A particle in a polyiamond of 29 triangles

▲A ▼B ▲C ▼D ▲E ·· ·· ··
▼F ▲G ▼H ▲I ▼J ▲K ▼L ··
▲M ▼N ▲O ▼P ▲Q ▼R ▲S ▼T
▼U ·· ▼V ▲W ▼X ▲Y ▼Z ▲a
·· ·· ▲b ▼c ·· ·· ·· ··

These equilateral triangles of side 1 are joined along their common edges. Bound the lowest eigenvalue λ₁ of the continuum −∇² with hard walls. How fast do the bounds converge?

Bounds are rounded outwards (lower ones down, upper ones up), and the tabulated levels μ are rounded down. Gaps and errors come from the printed numbers.

The area is 29√3/4, so Faber–Krahn gives λ₁ ≥ 1.446. Along the three lattice directions, chord lengths ℓ are at most (4, 4, 4) in G, H, K, N, Q and R; (4, 4, 3) in C, D, I, J, O, P, W and X; (4, 3, 3) in E and V. Each chord costs at least π²/ℓ², |∇ψ|² is 2/3 of the three squared derivatives' sum, and no triangle, listed or not, has a smaller Σ1/ℓ² than the first, so λ₁ ≥ (2π²/3)(1/16 + 1/16 + 1/16) ≥ 1.233.

Crouzeix–Raviart functions are linear on each triangle and match only at edge midpoints. Their lowest level μ obeys μu = 16u − 4s, where s sums u over the other edges of an edge's two triangles. By Collatz–Wielandt, the largest s/u for any positive u on the 34 inner edges bounds μ from below:

edge | u | s | s/u ≤
AB | 11 | 13 + 25 = 38 | 3.455
AF | 13 | 11 + 35 = 46 | 3.539
BC | 25 | 11 + 27 + 52 = 90 | 3.600
CD | 27 | 25 + 52 + 19 = 96 | 3.556
CH | 52 | 25 + 27 + 59 + 74 = 185 | 3.558
DE | 19 | 27 + 41 = 68 | 3.579
EJ | 41 | 19 + 71 + 57 = 147 | 3.586
FG | 35 | 13 + 59 + 51 = 123 | 3.515
GH | 59 | 52 + 35 + 51 + 74 = 212 | 3.594
GN | 51 | 35 + 59 + 33 + 57 = 184 | 3.608
HI | 74 | 52 + 59 + 71 + 84 = 266 | 3.595
IJ | 71 | 41 + 74 + 84 + 57 = 256 | 3.606
IP | 84 | 74 + 71 + 75 + 83 = 303 | 3.608
JK | 57 | 41 + 71 + 33 + 60 = 205 | 3.597
KL | 33 | 57 + 60 = 117 | 3.546
KR | 60 | 57 + 33 + 73 + 53 = 216 | 3.600
MN | 33 | 51 + 10 + 57 = 118 | 3.576
MU | 10 | 33 | 3.300
NO | 57 | 51 + 33 + 75 + 46 = 205 | 3.597
OP | 75 | 84 + 57 + 46 + 83 = 270 | 3.600
OV | 46 | 57 + 75 + 32 = 164 | 3.566
PQ | 83 | 84 + 75 + 73 + 67 = 299 | 3.603
QR | 73 | 60 + 83 + 67 + 53 = 263 | 3.603
QX | 67 | 83 + 73 + 45 + 38 = 239 | 3.568
RS | 53 | 60 + 73 + 24 + 33 = 190 | 3.585
ST | 24 | 53 + 33 = 86 | 3.584
SZ | 33 | 53 + 24 + 25 + 17 = 119 | 3.607
VW | 32 | 46 + 45 + 24 = 115 | 3.594
WX | 45 | 67 + 32 + 24 + 38 = 161 | 3.578
Wc | 24 | 32 + 45 + 7 = 84 | 3.500
XY | 38 | 67 + 45 + 25 = 137 | 3.606
YZ | 25 | 33 + 38 + 17 = 88 | 3.520
Za | 17 | 33 + 25 = 58 | 3.412
bc | 7 | 24 | 3.429

So μ ≥ 16 − 4×184/51 = 80/51, from GN. Liu's bound 1/λ₁ ≤ 1/μ + (0.1893h)² allows for what such functions miss on triangles of side h. With h = 1 it gives λ₁ ≥ 1.485. From above, take a continuous piecewise linear ψ with these values on the lattice with h = 1/2, where dots lie on the wall:

     ·   ·   ·   ·   ·
   ·   4   6   7   6   ·
 ·   4   9  13  13   9   ·   ·   ·
   ·   7  14  18  17  11   4   ·
     ·  10  17  20  18  11   ·   ·   ·
   ·   4  11  17  19  15   8   3   ·
 ·   1   ·   9  14  14  10   5   ·
   ·   ·   ·   7   9   7   5   2   ·
     ·       ·   3   ·   ·   ·   ·   ·
           ·   1   ·
         ·   ·   ·

With Σψ² = 4784 and Σψψ′ = 12578 over neighbouring pairs, λ₁ ≤ 32(14352 − 12578)/(14352 + 12578) ≤ 2.108. On finer meshes, the same two methods give:

h | edges | μ | lower | upper | gap/upper | time
1/2 | 155 | 1.82756 | 1.7981 | 2.0993 | 14% | 8 ms
1/4 | 658 | 1.89744 | 1.8894 | 1.9945 | 5.3% | 20 ms
1/8 | 2708 | 1.923844 | 1.92177 | 1.96012 | 2.0% | 40 ms
1/16 | 10984 | 1.934006 | 1.93348 | 1.94805 | 0.75% | 0.5 s (also bounding λ₂ to λ₅)

Given λ₂ ≥ 3.91 from the last mesh, Lehmann–Goerisch with 2941 quartic functions narrows this to 1.940683 ≤ λ₁ ≤ 1.940744.

Against λ₁ ≈ 1.94071, halving h divides the lower bound's error by 2.78, 2.71 and 2.62 in turn, and the upper bound's by 2.95, 2.77 and 2.64. The widest corners are 300°, where ψ grows as r^(3/5), so the factor should tend to 2^(6/5) = 2.30 rather than 4.